Random isotopes in a harmonic zigzag chain: the zero-point energy

Atoms of mass 1 on the infinite zigzag chain (short bonds join i to i + 1, and long bonds i to i + 2) have one displacement x each. A site has 2 short bonds and 2 long bonds. A bond costs ½K(x_i − x_j)², with K = 2 (short) and 1 (long), and each site has a tether 2x². Independently, with probability 1/5, each atom has its mass multiplied by 4.
Bound the quantum ground-state energy per atom, e, with ħ = 1.

Bounds and ranges, including those in percent, are rounded outwards (lower ends down, upper ends up). Gaps and other percentages come from the printed bounds.

Let ξ = 1 or 1/4 be the factor on an atom's inverse mass, so that ξ_k = ⟨ξᵏ⟩ = 0.85, 13/16, 0.803125, 205/256, 4097/5120. With D the force-constant matrix in mass-weighted coordinates, e = ½ tr √D per atom. This is 1.557086 to 1.557087 if every ξ = 1, and 0.778543 to 0.778544 if every ξ = 1/4. It is jointly concave in the ξ's and, as a trace norm, jointly convex in their square roots. By Jensen's inequality, the uniform crystal with ξ = 0.85 gives e ≤ 1.4356, and that with ξ = 0.81 = ⟨√ξ⟩² gives e ≥ 1.4013. The latter is also the energy of two pure domains, up to rounding.

At most μ₀ = 1 mode per atom can have ω > 0. The moments μ_k = tr Dᵏ per atom are sums over closed walks on the atoms. Staying has the weight 10/m, and stepping along a bond −K/m. Using one atom j times brings a factor ξ_j:
μ₁ = 10ξ₁ = 17/2
μ₂ = 100ξ₂ + 10ξ₁² = 88.475
μ₃ = 1000ξ₃ + 300ξ₁ξ₂ − 24ξ₁³ = 995.5735
μ₄ = 10000ξ₄ + 4000ξ₁ξ₃ + 2034ξ₂² − 828ξ₁²ξ₂ + 32ξ₁⁴ = 11611.8376375
μ₅ = 100000ξ₅ + 50000ξ₁ξ₄ + 51700ξ₂ξ₃ − 8700ξ₁²ξ₃ − 9060ξ₁ξ₂² + 1120ξ₁³ξ₂ − 40ξ₁⁵ ≈ 138198.0

Now 2e sums ω over the modes, and μ_k sums ω²ᵏ. By Hölder's inequality, e ≤ ½√(μ₀μ₁) ≤ 1.4578 and e ≥ ½√(μ₁³/μ₂) ≥ 1.3173. Polynomials that are nonnegative for ω ≥ 0 and have no odd power beyond ω, summed over the modes, do better:
(ω − 2)²(ω − 3.5)²(ω² + 11ω + 37.25) = ω⁶ − 39.5ω⁴ + 850.3125ω² − 2329.25ω + 1825.25 ≥ 0, so 4658.5e ≤ 1825.25μ₀ + 850.3125μ₁ − 39.5μ₂ + μ₃, or e ≤ 1.4069.
ω(ω − 3)⁴(ω³ + 12ω² + 52.2ω + 86.4) = ω⁸ − 37.8ω⁶ + 567ω⁴ − 5103ω² + 6998.4ω ≥ 0, so 13996.8e ≥ 5103μ₁ − 567μ₂ + 37.8μ₃ − μ₄, or e ≥ 1.3739.

Such polynomials with n double roots need the moments up to μ_2n, and the best roots are Gauss nodes. The moments are exact, from an expansion in the fluctuations of ξ with the listed number of terms.
n | μ_2n/μ_(2n−1) | terms | e ≥ | e ≤ | gap/upper bound | seconds from n − 1 to n
2 | 11.7 | 302 | 1.3838 | 1.4063 | 1.6% | 0.003
3 | 12.1 | 1362 | 1.3983 | 1.4026 | 0.31% | 0.006
4 | 12.2 | 5228 | 1.40140 | 1.40216 | 0.054% | 0.01
5 | 12.4 | 18214 | 1.401926 | 1.402109 | 0.013% | 0.05
6 | 12.4 | 60680 | 1.402048 | 1.402098 | 0.0036% | 0.2
8 | 12.5 | 616810 | 1.402091 | 1.402095 | 0.00029% | 2
In all, 1.402091 ≤ e ≤ 1.402095.

The random mixture lies 0.050% to 0.052% above two pure domains, so zero-point motion strictly favours demixing. At other probabilities, with n = 8:
probability | μ₁ | μ₂ | e ≥ | e ≤ | excess over domains
0.1 | 9.25 | 99.18125 | 1.479636 | 1.479639 | 0.027% to 0.028%
0.25 | 8.125 | 83.164 | 1.363284 | 1.363289 | 0.061% to 0.062%
0.5 | 6.25 | 57.03125 | 1.168906 | 1.168915 | 0.093% to 0.095%
0.75 | 4.375 | 31.602 | 0.973983 | 0.973992 | 0.082% to 0.084%
0.9 | 3.25 | 16.68125 | 0.856776 | 0.856784 | 0.044% to 0.046%